Sharing out the kinetic energy in LiHeH₄⁸⁺ as a piece of the face-centred cubic lattice

Nuclei 1–6, of charges 1, 3, 1, 1, 1, 2, are fixed at (0,0,0), (0,0,2), (0,1,1), (1,0,1), (1,1,2) and (2,2,2), in units of 0.6/√2. An electron in ℝ³, at distances r₁, …, r₆ from them, has H = −½Δ − 1/r₁ − 3/r₂ − 1/r₃ − 1/r₄ − 1/r₅ − 2/r₆ in atomic units. How well do fragments of fewer than 6 nuclei bound its ground energy E from below?

Bounds are rounded outwards (lower ones down, upper ones up). Gaps, and the percentages of them closed, come from the printed bounds.

The point group Cs makes the sites within {3,4} equivalent. The distances are
site | to 1 | to 2 | to 3 | to 4 | to 5 | to 6
1 | 0 | 0.849 | 0.6 | 0.6 | 1.04 | 1.47
2 | 0.849 | 0 | 0.6 | 0.6 | 0.6 | 1.2
3 | 0.6 | 0.6 | 0 | 0.6 | 0.6 | 1.04
5 | 1.04 | 0.6 | 0.6 | 0.6 | 0 | 0.6
6 | 1.47 | 1.2 | 1.04 | 1.04 | 0.6 | 0

If H is an average of Hamiltonians with charges on fewer sites, E is at least the average of their ground energies, since H's ground state is a trial state for each of these fragments. If each fragment's weight is shared among its images under Cs, it's enough to match the total charges 1 on {1}, 3 on {2}, 2 on {3,4}, 1 on {5} and 2 on {6}. Single atoms do best with charge 9 each and the weights 1/9, 1/3, 2/9, 1/9 and 2/9, which gives E ≥ −40.5. For more sites, a search with linear programs picks weights, and charges in steps of 0.5. Beyond pairs it skips some sets of sites, favouring the most spread out. Pairs are certified in spheroidal coordinates, larger fragments by Birman–Schwinger.

With nearest-neighbour pairs:
−½Δ − 6/r₁ − 3/r₃ (sites 0.6 apart) ≥ −23.16, weight 1/6
−½Δ − 6/r₂ − 3/r₃ (sites 0.6 apart) ≥ −23.16, weight 1/2
−½Δ − 3/r₅ − 6/r₆ (sites 0.6 apart) ≥ −23.16, weight 1/3
The charges add up: (1/6)(6) = 1 on {1}; (1/2)(6) = 3 on {2}; (1/6)(3) + (1/2)(3) = 2 on {3,4}; (1/3)(3) = 1 on {5}; (1/3)(6) = 2 on {6}. So E ≥ −(1/6)(23.16) − (1/2)(23.16) − (1/3)(23.16) ≥ −23.16.

With all pairs:
−½Δ − 4.5/r₁ − 4.5/r₅ (sites 1.04 apart) ≥ −15.07, weight 2/9
−½Δ − 4.5/r₂ − 4.5/r₃ (sites 0.6 apart) ≥ −19.41, weight 2/9
−½Δ − 4.5/r₂ − 4.5/r₆ (sites 1.2 apart) ≥ −14.25, weight 4/9
−½Δ − 4.5/r₃ − 4.5/r₄ (sites 0.6 apart) ≥ −19.41, weight 1/9
The charges add up: (2/9)(4.5) = 1 on {1}; (2/9)(4.5) + (4/9)(4.5) = 3 on {2}; (2/9)(4.5) + (1/9)(9) = 2 on {3,4}; (2/9)(4.5) = 1 on {5}; (4/9)(4.5) = 2 on {6}. So E ≥ −(2/9)(15.07) − (2/9)(19.41) − (4/9)(14.25) − (1/9)(19.41) ≥ −16.16.

With triples:
−½Δ − 3/r₁ − 3/r₂ − 3/r₅ (sites 0.849, 1.04, 0.6 apart) ≥ −13.96, weight 1/3
−½Δ − 2.5/r₂ − 2.5/r₃ − 2.5/r₄ (sites 0.6, 0.6, 0.6 apart) ≥ −12.76, weight 1/9
−½Δ − 3/r₂ − 2.5/r₃ − 3.5/r₆ (sites 0.6, 1.2, 1.04 apart) ≥ −12.60, weight 4/9
−½Δ − 3.5/r₂ − 3/r₃ − 4/r₆ ≥ −15.71, weight 1/9
The charges add up: (1/3)(3) = 1 on {1}; (1/3)(3) + (1/9)(2.5) + (4/9)(3) + (1/9)(3.5) = 3 on {2}; (1/9)(5) + (4/9)(2.5) + (1/9)(3) = 2 on {3,4}; (1/3)(3) = 1 on {5}; (4/9)(3.5) + (1/9)(4) = 2 on {6}. So E ≥ −(1/3)(13.96) − (1/9)(12.76) − (4/9)(12.60) − (1/9)(15.71) ≥ −13.42.

With quadruples:
−½Δ − 2.5/r₁ − 3/r₂ − 2.5/r₅ − 0.5/r₆ (sites 0.849, 1.04, 1.47, 0.6, 1.2, 0.6 apart) ≥ −12.65, weight 2/5
−½Δ − 3/r₂ − 1.5/r₃ − 1.5/r₄ − 3/r₆ (sites 0.6, 0.6, 1.2, 0.6, 1.04, 1.04 apart) ≥ −12.59, weight 1/5
−½Δ − 3/r₂ − 1.5/r₃ − 2/r₄ − 3/r₆ ≥ −13.63, weight 2/5
The charges add up: (2/5)(2.5) = 1 on {1}; (2/5)(3) + (1/5)(3) + (2/5)(3) = 3 on {2}; (1/5)(3) + (2/5)(3.5) = 2 on {3,4}; (2/5)(2.5) = 1 on {5}; (2/5)(0.5) + (1/5)(3) + (2/5)(3) = 2 on {6}. So E ≥ −(2/5)(12.65) − (1/5)(12.59) − (2/5)(13.63) ≥ −13.03.

All 6 nuclei together, with 10 Sturmian shells each, give −12.840 ≤ E ≤ −12.800 in 1.8 s. Gaps are measured from −12.800.
fragments | site sets tried | lower | gap/(−E) | previous gap closed | added time
atoms | 5 | −40.5 | 216% | – | –
nearest-neighbour pairs | 6 | −23.16 | 81% | 63% | 0.4 s
all pairs | 11 | −16.16 | 26% | 68% | 0.2 s
triples | 9 | −13.42 | 4.8% | 82% | 11 s
quadruples | 7 | −13.03 | 1.8% | 63% | 26 s

By weight, the chosen pairs are 0.964 apart, against 0.803 over all 15 pairs. Searching again without one pair and its equivalents takes −16.16 to −17.65 for {2,6}, −16.47 for {1,5}, −16.31 for {2,3} and −16.25 for {3,4}. The pair bound lets each fragment choose its own state, with these uncertified moments:
state | ⟨−½Δ⟩ | ⟨1/r⟩ at 1 | ⟨1/r⟩ at 2 | ⟨1/r⟩ at 3,4 | ⟨1/r⟩ at 5 | ⟨1/r⟩ at 6
{1,5}, charges 4.5, 4.5 | 8.87 | 2.66 | – | – | 2.66 | –
{2,3}, charges 4.5, 4.5 | 10.1 | – | 3.28 | 3.28 | – | –
{2,6}, charges 4.5, 4.5 | 9.07 | – | 2.59 | – | – | 2.59
{3,4}, charges 4.5, 4.5 | 10.1 | – | – | 3.28 | – | –
all 6 | 5.0 | 1.32 | 2.87 | 1.94 | 1.97 | 1.01
On average they pay 9.37 of kinetic energy for 25.5 of attraction, where the real state pays 5.0 for 17.8.